A trapped particle with a non-parabolic dispersion

(a) A particle in three dimensions has the energy K + r², with ħ = 1 and K = p²/2 + 2/(1 + p²), where p is the size of its momentum. Enclose its lowest level with angular momentum ℓ = 3, written E₀.
(b) As in (a), with K = p² + 2/(1 + p²).
(c) As in (a), with K = 9p² + 2/(1 + p²).

Bounds are rounded outwards (lower ones down, upper ones up). Gaps and percentages come from the rounded numbers as printed.

(a) In momentum space the trap acts as the kinetic energy and K as the potential. Renaming p as r gives H = −∇² + V. Here V = r²/2 + 2/(1 + r²). Writing ψ = r³Yf(r), with Y a spherical harmonic, makes f a radial function in 9 dimensions, with ∇²f = f″ + 8f′/r and weight r⁸. Put y = 1/(1 + r²) ∈ (0, 1], so that y′ = −2ry², r² = 1/y − 1 and V = 1/(2y) − 1/2 + 2y.

For real W(r), integrating ‖f′ + Wf‖² by parts gives H = A†A + U, with A = d/dr + W and U = V + div W − W², where div W = W′ + 8W/r. As A†A ≥ 0, E₀ ≥ inf U, and a number lies under U if the difference can be written with no negative term.

With W = ar, U = (1/2 − a²)/y + a² + 9a − 1/2 + 2y, and inf U is largest near a = 0.682. For W = 11r/16,
  div W = 99/16 and W² = 121/(256y) − 121/256
  U = 7/(256y) + 1577/256 + 2y
  y(U − 53/8) = 7/256 − 119y/256 + 2y² = 2(y − 119/1024)² + 175/524288 ≥ 0
so E₀ ≥ 53/8 > 6.62.

Upper bound. The mean energy of any trial state is at least E₀. The state f = y^a has ⟨yⁿ⁺¹⟩/⟨yⁿ⟩ = (4a + 2n − 9)/(2(2a + n)), and kinetic energy 9a(4a − 9)/(2(2a + 1)). So ⟨H⟩ = 9a(4a − 9)/(2(2a + 1)) + (2a − 1)/(4a − 11) − 1/2 + (4a − 9)/(2a), which has a minimum near a = 3.11, and a = 3 gives E₀ ≤ 81/14 + 5 − 1/2 + 1/2 = 151/14 < 10.79.

A more flexible state does better. Take f = (1 − 3y/2)φ with φ = y^(7/2), so that f′/φ = r(27y²/2 − 7y). Averaging over the normalized φ², ⟨yⁿ⁺¹⟩/⟨yⁿ⟩ = (2n + 5)/(2(n + 7)), so ⟨1/y⟩ = 4, ⟨y⟩ = 5/14, ⟨y²⟩ = 5/32, ⟨y³⟩ = 5/64 and ⟨y⁴⟩ = 11/256. Then
  norm = ⟨1 − 3y + 9y²/4⟩ = 1 − 15/14 + 45/128 = 251/896
  kinetic = ⟨49y − 238y² + 1485y³/4 − 729y⁴/4⟩ = 35/2 − 595/16 + 7425/256 − 8019/1024 = 1521/1024
  potential = ⟨1/(2y) − 2 + 37y/8 − 57y²/8 + 9y³/2⟩ = 2 − 2 + 185/112 − 285/256 + 45/128 = 1595/1792
and E₀ ≤ (1521/1024 + 1595/1792)/(251/896) = 17027/2008 < 8.48.

So 6.62 ≤ E₀ ≤ 8.48, a gap of 36% of the height above the bottom of the well (5.18). Numerically (uncertified) E₀ ≈ 6.679. On the same scale the lower bound misses it by 1.1%, and the upper bounds 10.79 and 8.48 by 79% and 35%.

(b) Here V = r² + 2/(1 + r²). Put y = 1/(1 + r²) ∈ (0, 1], so that y′ = −2ry², r² = 1/y − 1 and V = 1/y − 1 + 2y.

With W = ar, U = (1 − a²)/y + a² + 9a − 1 + 2y, and inf U is largest near a = 0.968. For W = 24r/25,
  div W = 216/25 and W² = 576/(625y) − 576/625
  U = 49/(625y) + 5351/625 + 2y
  y(U − 5841/625) = 49/625 − 98y/125 + 2y² = 2(y − 49/250)² + 49/31250 ≥ 0
so E₀ ≥ 5841/625 > 9.345.

With W = r(a + by + ky²), U = (1 − a²)/y + a² − 2ab + 9a − 1 + (2ab − 2ak − b² + 7b + 2)y + (2ak + b² − 2bk + 2b + 5k)y² + (2bk − k² + 4k)y³ + k²y⁴, and inf U is largest near a = 1.00, b = −0.206 and k = 0.0345. For W = r(1 − 5y/24 + y²/20),
  div W = 9 − 35y/24 − y²/6 + y³/5 and W² = 1/y − 17/12 + 1613y/2880 − 473y²/2880 + 7y³/300 − y⁴/400
  U = 113/12 − 53y/2880 − 7y²/2880 + 53y³/300 + y⁴/400
  U − 4707/500 = (y − 1/6)²(81/1900 + 71y/400 + y²/400) + (4/285)(y − 13/40)² ≥ 0
so E₀ ≥ 4707/500 = 9.414.

Upper bound. The state f = y^a has ⟨yⁿ⁺¹⟩/⟨yⁿ⟩ = (4a + 2n − 9)/(2(2a + n)), and kinetic energy 9a(4a − 9)/(2(2a + 1)). So ⟨H⟩ = 9a(4a − 9)/(2(2a + 1)) + 2(2a − 1)/(4a − 11) − 1 + (4a − 9)/(2a), which has a minimum near a = 3.26, and a = 7/2 gives E₀ ≤ 315/32 + 4 − 1 + 5/7 = 3037/224 < 13.559.

A more flexible state does better. Take f = (1 − y)φ with φ = y^(7/2), so that f′/φ = r(9y² − 7y). Averaging over the normalized φ², ⟨yⁿ⁺¹⟩/⟨yⁿ⟩ = (2n + 5)/(2(n + 7)), so ⟨1/y⟩ = 4, ⟨y⟩ = 5/14, ⟨y²⟩ = 5/32, ⟨y³⟩ = 5/64 and ⟨y⁴⟩ = 11/256. Then
  norm = ⟨1 − 2y + y²⟩ = 1 − 5/7 + 5/32 = 99/224
  kinetic = ⟨49y − 175y² + 207y³ − 81y⁴⟩ = 35/2 − 875/32 + 1035/64 − 891/256 = 729/256
  potential = ⟨1/y − 3 + 5y − 5y² + 2y³⟩ = 4 − 3 + 25/14 − 25/32 + 5/32 = 121/56
and E₀ ≤ (729/256 + 121/56)/(99/224) = 8975/792 < 11.333.

So 9.414 ≤ E₀ ≤ 11.333, a gap of 25% of the height above the bottom of the well (7.59). Numerically (uncertified) E₀ ≈ 9.4152. On the same scale the lower bounds 9.345 and 9.414 miss it by 0.92% and 0.016%, and the upper bounds 13.559 and 11.333 by 55% and 25%.

(c) Here V = 9r² + 2/(1 + r²). Put y = 1/(1 + r²) ∈ (0, 1], so that y′ = −2ry², r² = 1/y − 1 and V = 9/y − 9 + 2y.

With W = ar, U = (9 − a²)/y + a² + 9a − 9 + 2y, and inf U is largest near a = 2.95. For W = 59r/20,
  div W = 531/20 and W² = 3481/(400y) − 3481/400
  U = 119/(400y) + 10501/400 + 2y
  y(U − 2779/100) = 119/400 − 123y/80 + 2y² = 2(y − 123/320)² + 103/51200 ≥ 0
so E₀ ≥ 2779/100 = 27.79.

Upper bound. The state f = y^a has ⟨yⁿ⁺¹⟩/⟨yⁿ⟩ = (4a + 2n − 9)/(2(2a + n)), and kinetic energy 9a(4a − 9)/(2(2a + 1)). So ⟨H⟩ = 9a(4a − 9)/(2(2a + 1)) + 18(2a − 1)/(4a − 11) − 9 + (4a − 9)/(2a), which has a minimum near a = 4.28, and a = 4 gives E₀ ≤ 14 + 126/5 − 9 + 7/8 = 1243/40 < 31.08.

A more flexible state does better. Take f = (1 − y)φ with φ = y⁵, so that f′/φ = r(12y² − 10y). Averaging over the normalized φ², ⟨yⁿ⁺¹⟩/⟨yⁿ⟩ = (2n + 11)/(2(n + 10)), so ⟨1/y⟩ = 2, ⟨y⟩ = 11/20, ⟨y²⟩ = 13/40, ⟨y³⟩ = 13/64 and ⟨y⁴⟩ = 17/128. Then
  norm = ⟨1 − 2y + y²⟩ = 1 − 11/10 + 13/40 = 9/40
  kinetic = ⟨100y − 340y² + 384y³ − 144y⁴⟩ = 55 − 221/2 + 78 − 153/8 = 27/8
  potential = ⟨9/y − 27 + 29y − 13y² + 2y³⟩ = 18 − 27 + 319/20 − 169/40 + 13/32 = 501/160
and E₀ ≤ (27/8 + 501/160)/(9/40) = 347/12 < 28.92.

So 27.79 ≤ E₀ ≤ 28.92, a gap of 4.4% of the height above the bottom of the well (25.9). Numerically (uncertified) E₀ ≈ 27.858. On the same scale the lower bound misses it by 0.26%, and the upper bounds 31.08 and 28.92 by 12% and 4.1%.